Weighted clusters for the mixed-field Ising antiferromagnet on the bilayer triangular lattice, J = (1, 1), g = 7, h = 2.5

Spins 1/2 with Pauli matrices X, Y, Z sit on the infinite bilayer triangular lattice. Its 2D cell has two sites (A1, A2), and A1(1,0) is A1 shifted by (1,0) cells. Each cell's seven bonds form two symmetry classes:
class 1, J₁ = 1: A1–A1(1,0), A1–A1(0,1), A1–A1(1,−1), A2–A2(1,0), A2–A2(0,1), A2–A2(1,−1) (in a layer, making separate nets)
class 2, J₂ = 1: A1–A2 (rungs, making dimers)
H = Σ J ZᵢZⱼ − h Σ Xᵢ − g Σ Zᵢ counts each bond once, with g = 7 and h = 2.5. Bound the ground-state energy per site, e.

Bounds are rounded outwards (lower ones down, upper ones up). Unless stated otherwise, gaps and percentages come from the printed numbers.

Let z₁, z₂ be the means of ⟨ZZ⟩ over each class, x that of ⟨X⟩ over the sites and m that of ⟨Z⟩ over the sites. Then e = 3z₁ + 0.5 z₂ − 2.5 x − 7m. A site's X term anticommutes with its half of its bonds plus its Z term, of norm 10.5. Their squares add, so e ≥ −√(2.5² + 10.5²) ≥ −10.7936.

Any state bounds e from above. These repeat a unit along the given cell vectors, perhaps with commuting or disjoint gates on top, so that interval arithmetic can evaluate them on the infinite lattice.
optimized unit | repeated by | e ≤
two unentangled spins | (1,0) (0,1) | −4.9748
two spins with 7 commuting gates exp(−iθSᶻSᶻ), one a bond, in local axes | (1,0) (0,1) | −5.0364
one 16-site cluster | (3,−2) (1,2) | −5.0193
one 16-site cluster joined by four 4-site gates | (2,−2) (1,3) | −5.0386

For Anderson's cluster bound, spread one cell's total couplings, 6 for z₁, 1 for z₂, −5 for x and −14 for m, over the matching terms in a cluster, to make an operator W. Averaged over its symmetry copies, ⟨W⟩ = 2e in the ground state, so e ≥ λ/2 for its lowest eigenvalue λ. The weights can be tuned, and other terms added with weights that cancel over equivalent places, since neither changes that average. These are six of 42 clusters tried with tuned weights, each the best trade-off of bound and simplicity in its size range, except II, picked as a weaker contrast:
I, a class-1 bond with three of its ten neighbours: A1, A1(1,0), A2, A1(0,1), A1(1,−1)
II, a class-1 triangle with three of its twelve neighbours: A1, A1(1,0), A1(0,1), A2, A2(1,0), A2(0,1)
III, A1 with six of its seven neighbours: A1, A1(−1,0), A1(0,−1), A1(−1,1), A1(0,1), A1(1,−1), A2
IV, A1 with its seven neighbours: A1, A2, A1(1,0), A1(−1,0), A1(0,1), A1(0,−1), A1(1,−1), A1(−1,1)
V, a class-1 bond with eight of its ten neighbours: A1, A1(1,0), A1(0,1), A1(1,−1), A2, A2(1,0), A1(0,−1), A1(1,1), A1(−1,1), A1(2,−1)
VI, a class-1 bond with its ten neighbours: A1, A1(1,0), A1(0,1), A1(1,−1), A2, A2(1,0), A1(−1,0), A1(2,0), A1(0,−1), A1(1,1), A1(−1,1), A1(2,−1)

The table has certified lower bounds on e, with the number of free weights in brackets. The gap is from a row's best bound to the best trial state's energy, relative to that energy's magnitude, 5.0386.
cluster | sites | bonds by class | equal weights | tuned weights | added pair terms | added three-site terms | gap | seconds
I | 5 | 5+1 | −5.8677 | −5.1156 (8) | −5.0959 (24) | −5.0944 (60) | 1.1% | 0.1
II | 6 | 6+3 | −5.1450 | none free | none free | none free | 2.1% | <0.1
III | 7 | 9+1 | −6.3249 | −5.0802 (12) | −5.0662 (51) | −5.0637 (231) | 0.50% | 6
IV | 8 | 12+1 | −6.2686 | −5.0668 (5) | −5.0632 (11) | −5.0626 (25) | 0.48% | 0.7
V | 10 | 14+2 | −5.7871 | −5.0700 (10) | −5.0570 (52) | not run | 0.37% | 3
VI | 12 | 20+2 | −5.7754 | −5.0582 (14) | −5.0489 (85) | not run | 0.20% | 25
On VI, tuned weights close 97% of the gap from −5.7754 and added pair terms 1.3%. The 5 sites of I beat the 6 of II by 0.0506.

Number the sites of IV from 1 to 8. Each row's terms share its weight evenly.
for | terms | equal weight | mean in a ground state of that W | tuned weight
z₁ | 1–3, 1–4, 1–5, 1–6, 1–7, 1–8 | 3 | −0.852 | 5.1
z₁ | 3–5, 3–7, 4–6, 4–8, 5–8, 6–7 | 3 | 0.804 | 0.9
z₂ | 1–2 | 1 | −0.920 | 1
x | 1 | −0.625 | 0.326 | −3.8
x | 2 | −0.625 | 0.229 | −0.2
x | 3, 4, 5, 6, 7, 8 | −3.75 | 0.435 | −1
m | 1 | −1.75 | −0.943 | −7.5
m | 2 | −1.75 | 0.973 | −0.9
m | 3, 4, 5, 6, 7, 8 | −10.5 | 0.899 | −5.6
Equal weights let m be −0.943 on site 1 but 0.973 on the equivalent site 2. Tuning gives these two terms the weights −7.5 and −0.90, and both means become 0.624 in a mixture of the tuned W's lowest states. With these rounded weights, interval Cholesky factorization proves W ≥ −10.1352, so e ≥ −5.0676. The table's −5.0668 comes from a separate certificate, with the weights tuned to seven decimals.

That optimum still tells apart operators that the lattice makes equivalent. Added terms equalize the sets (a) and (b) in turn, each the best of up to four tried, using two of the six further free weights.
set | added terms | mean just before its turn | weight
(a) | Y₁Y₃, Y₁Y₅, Y₁Y₇, Y₁Y₄, Y₁Y₆, Y₁Y₈ | 0.080 | −0.3992
(a) | Y₄Y₆, Y₄Y₈, Y₃Y₅, Y₆Y₇, Y₃Y₇, Y₅Y₈ | 0.099 | 0.3992
(b) | X₂Z₃, X₂Z₄, X₂Z₅, X₂Z₆, X₂Z₇, X₂Z₈ | 0.416 | −0.2585
(b) | Z₂X₃, Z₂X₄, Z₂X₅, Z₂X₆, Z₂X₇, Z₂X₈ | 0.435 | 0.2585
The nine earlier weights are now 4.6312, 1.3688, 1, −3.8547, 0.114, −1.2593, −7.1997, −0.9804, −5.8199. With this rounding, W ≥ −10.1266, so e ≥ −5.0633, a gain of 0.0043. With unrounded weights, the two steps bring 48% and 52% of the gain. The table's −5.0632 comes from a separate certificate, with all eleven free weights tuned to seven decimals.

The best lower bound is the table's entry for VI with added pair terms, whose certificate isn't printed. So −5.0489 ≤ e ≤ −5.0386, which is 0.0638 to 0.0741 below the unentangled state's −4.9748. Diagonalizing 16 sites with periods (3,−2) (1,2) gives an uncertified −5.0388.
uncertified mean | optimum of cluster VI | best trial state | difference × coefficient in e
z₁ | 0.3615 | 0.3806 | 0.0573
z₂ | 0.3523 | 0.3716 | 0.0097
x | 0.7398 | 0.7411 | −0.0033
m | 0.6371 | 0.6448 | −0.0539
The last column adds up to 0.0098, which differs from cluster VI's gap of 0.0103 owing to rounding.

Retuning cluster IV, without added terms, at other values of g gives these bounds, beside its uncertified means:
g | e ≥ | z₁ | z₂ | x | m
1 | −2.9903 | −0.22 | −0.41 | 0.82 | 0.09
3 | −3.3357 | −0.14 | −0.28 | 0.80 | 0.25
5 | −4.0140 | 0.04 | −0.03 | 0.79 | 0.43
9 | −6.4873 | 0.60 | 0.60 | 0.61 | 0.79
11 | −8.1648 | 0.77 | 0.77 | 0.47 | 0.88
15 | −11.8755 | 0.92 | 0.92 | 0.29 | 0.96
Used as a trial state at another g, the original ground state has energy e + (−m)(g − 7), which can't be below that row's bound. Since e ≤ −5.0386, g = 9 gives m ≤ (−6.4873 + 5.0386)/(−2) ≤ 0.725 and g = 5 gives m ≥ (−4.0140 + 5.0386)/2 ≥ 0.512.